Ground-state bootstrap of three coupled Kerr oscillators

Bosonic modes a, b and c have, with no cut-off on the number of quanta,
  H = a†²a² + b†²b² + c†²c² + 0.25(a†b† + ab) + 0.25(b†c† + bc) + 0.25(a†c† + ac).
Bound its lowest eigenvalue E₀ on both sides.

Bounds, including derived ones, are rounded outwards (lower ones down, upper ones up). Widths and growth factors come from the printed numbers.

Means are taken in a ground state, averaged over (a, b, c) → (−a, −b, −c), (b, c) → (c, b), (a, b) → (b, a) and complex conjugation, so they are real. The equations of motion are
  [a, H] = 2a†a² + 0.25b† + 0.25c†
  [b, H] = 2b†b² + 0.25a† + 0.25c†
  [c, H] = 2c†c² + 0.25a† + 0.25b†
Stationarity, ⟨[O, H]⟩ = 0, gives
  O = a²: 4⟨a†a³⟩ + 2⟨a²⟩ + 0.5⟨b†a⟩ + 0.5⟨c†a⟩ = 0
  O = ab: 2⟨a†a²b⟩ + 2⟨b†ab²⟩ + 0.25⟨a†a⟩ + 0.25⟨c†a⟩ + 0.25⟨b†b⟩ + 0.25⟨c†b⟩ + 0.25 = 0
  O = bc: 2⟨b†b²c⟩ + 2⟨c†bc²⟩ + 0.25⟨b†a⟩ + 0.25⟨c†a⟩ + 0.25⟨b†b⟩ + 0.25⟨c†c⟩ + 0.25 = 0
  O = ac: 2⟨a†a²c⟩ + 2⟨c†ac²⟩ + 0.25⟨a†a⟩ + 0.25⟨b†a⟩ + 0.25⟨c†b⟩ + 0.25⟨c†c⟩ + 0.25 = 0
No operator lowers the ground energy, so ⟨O†[H, O]⟩ ≥ 0:
  O = a: −2⟨a†²a²⟩ − 0.25⟨ab⟩ − 0.25⟨ac⟩ ≥ 0
  O = a†: 2⟨a†²a²⟩ + 4⟨a†a⟩ + 0.25⟨ab⟩ + 0.25⟨ac⟩ ≥ 0
  O = a†a: −0.25⟨ab⟩ − 0.25⟨ac⟩ ≥ 0
  O = a†b: 2⟨a†²b†a²b⟩ − 2⟨a†b†²ab²⟩ − 0.25⟨a†a²b⟩ + 4⟨a†b†ab⟩ − 0.25⟨a†abc⟩ + 0.25⟨b†ab²⟩ + 0.25⟨b†abc⟩ − 2⟨b†²b²⟩ − 0.5⟨ab⟩ − 0.25⟨bc⟩ ≥ 0

By themselves, squares O†O with O above degree 2 add nothing, since their leading terms can't cancel. They count in the rows that impose both ⟨O†O⟩ ≥ 0 and ⟨O†[H, O]⟩ ≥ 0. The table has the least and greatest ⟨H⟩ that the constraints allow, for all O up to a degree, from exactly checked semidefinite duals. The width between them is relative to 0.406, the best upper bound's gain over the best coherent state, whose energy is about −0.188.

constraints | free moments | lower | upper | width | seconds
squares only | 20 | −0.658 | none | — | 0.08
both, degree 2 | 33 | −0.658 | −0.161 | 1.2 | 0.1
both, degree 3 | 105 | −0.5984 | −0.416 | 0.45 | 3
both, degree 4 | 254 | −0.593582319 | −0.5901 | 0.0086 | 100

A trial state with 18 oscillator states a mode gives E₀ ≤ −0.593582317. With constraints left out at degree 3, each bound's distance from the opposite end of the best interval, [−0.593582319, −0.593582317], grows by the factor in brackets:

restriction | lower | upper
O above degree 2 only annihilates | −0.658 (×13) | −0.179 (×2.3)
O above degree 2 has at most one creation operator | −0.623 (×6.1) | −0.213 (×2.1)
no O above degree 2 mixes modes | −0.658 (×13) | −0.168 (×2.4)
⟨O†[H, O]⟩ ≥ 0 only to degree 2, stationarity kept | −0.5984 (×1.0) | −0.249 (×1.9)
⟨O†O⟩ only to degree 2 | −0.657 (×13) | −0.292 (×1.7)

With ⟨H⟩ at most the trial state's energy, the constraints bound other means, beside uncertified values.

mean of | certified at degree 3 | an optimum with squares only
a†a | [0.50, 0.73] | 0.61
a†²a² | [0.0503, 0.0567] | 0.047
a†² + a² | [−0.245, −0.204] | −0.20
a†b + b†a | [0.54, 0.65] | 0.54
a†b† + ab | [−1.019, −0.992] | −1.06
a†b†ab | [0.33, 0.61] | 0.52

The best coherent state, rounded to a = −0.5i, b = −0.5i and c = −0.5i, gives E₀ ≤ −0.187. On the Fock states |0, 0, 1⟩, |0, 1, 0⟩, |1, 0, 0⟩, |1, 1, 1⟩, |2, 2, 1⟩,
  H = [0, 0, 0, 0.25, 0; 0, 0, 0, 0.25, 0; 0, 0, 0, 0.25, 0; 0.25, 0.25, 0.25, 0, 0.5; 0, 0, 0, 0.5, 4],
and the vector (−0.54, −0.54, −0.54, 1, −0.11) gives E₀ ≤ −0.46. The ratio ⟨a†²a²⟩/⟨a†a⟩² is in [0.09, 0.23], so the number distribution is narrower than Poisson's.